Frustrating spins 1 on a 7-site fragment of the face-centred cubic lattice

All 7 sites have spin s = 1. H = Σ J Sᵢ·Sⱼ over 10 bonds:
J = 1 on 1–5, 2–4, 2–7, 3–6, 4–5, 4–6, 5–7, 6–7
J = x on 2–5, 2–6
As x rises from 0, bound the first point x* at which the ground state's total spin changes.

Bounds are rounded outwards (lower ones down, upper ones up), and the intercepts and slopes of the states' lines are rounded up. Percentages come from the printed bounds.

Write H = A + xB. For x ≤ 0, Lieb–Mattis applies to the sublattices {1,3,4,7} and {2,5,6}, of spins 4×1 = 4 and 3×1 = 3, so S = 1. Let E be the lowest energy with S = 1, and F that of the other 7 sectors. Certified diagonalization (<0.1 s) gives, at x = 0:
S | multiplets | energy ≥ | slope ⟨B⟩ ≤
0 | 36 | −9.942 | 1.803
1 | 91 | −10.541 | 1.863
2 | 105 | −9.506 | 1.730
3 | 84 | −7.804 | 1.733
4 | 49 | −5.286 | 1.813
The 3 sectors left out have energy ≥ −1.838.

Split B into solvable pieces, with S(…) summing spins:
  S₂·S(5,6) ≥ −1×(2 + 1) = −3
So B ≥ −3. By Weyl, F ≥ −9.942 − 3x while E's state at x = 0 gives E ≤ −10.54 + 1.863x, so x* ≥ 0.598/4.863 ≥ 0.122.

E and F are concave, so they lie above their chords and below their states' lines ⟨A⟩ + x⟨B⟩. The spin holds while one of E's lines is under F's chords, and has changed once one of F's lines is under E's chords. A coarse scan first finds the spin changed at x = 1, so start there.
x = 1: E ≥ −8.831 with line −10.151 + 1.321x, and F ≥ −8.884 (S = 2) with line −8.025 − 0.857x.
  −10.151 + 1.321x minus F's chord is −0.209 at 0 and 0.054 at 1, so x* ≥ 1×0.209/0.263 ≥ 0.79.
  −8.025 − 0.857x minus E's chord is 2.516 at 0 and −0.051 at 1, so x* ≤ 1×2.516/2.567 ≤ 0.99.
x = 0.9: E ≥ −8.971 with line −10.304 + 1.482x, and F ≥ −8.807 (S = 2) with line −8.192 − 0.682x.
  [0, 0.9] is safe: at worst, at 0.9, −8.970 < −8.807.
  −10.151 + 1.321x minus F's chord is −0.1551 at 0.9 and 0.054 at 1, so x* ≥ 0.9 + 0.1×0.1551/0.2091 ≥ 0.9741.
  −8.025 − 0.857x minus E's chord is 0.1747 at 0.9 and −0.051 at 1, so x* ≤ 0.9 + 0.1×0.1747/0.2257 ≤ 0.9775.
x = 0.979: E ≥ −8.8584 with line −10.1903 + 1.3606x, and F ≥ −8.8659 (S = 2) with line −8.0576 − 0.8255x.
  −10.1903 + 1.3606x minus F's chord is −0.15876 at 0.9 and 0.0076274 at 0.979, so x* ≥ 0.9 + 0.079×0.15876/0.1663874 ≥ 0.9753.
  −8.0576 − 0.8255x minus E's chord is 0.17045 at 0.9 and −0.0073645 at 0.979, so x* ≤ 0.9 + 0.079×0.17045/0.1778145 ≤ 0.9758.

So 0.9753 ≤ x* ≤ 0.9758. The width is 0.051% of the lower end, and Weyl's bound reached 13% of that end. To first order in x, S = 2 would cross at (−9.506 + 10.541)/(1.863 − 1.73) ≈ 7.78. Classical spins start to cant near 0.667. Further diagonalization finds a ground state with S = 2 at x = 0.978, 1 and 1.5; S = 3 at x = 2, 3, 5 and 10.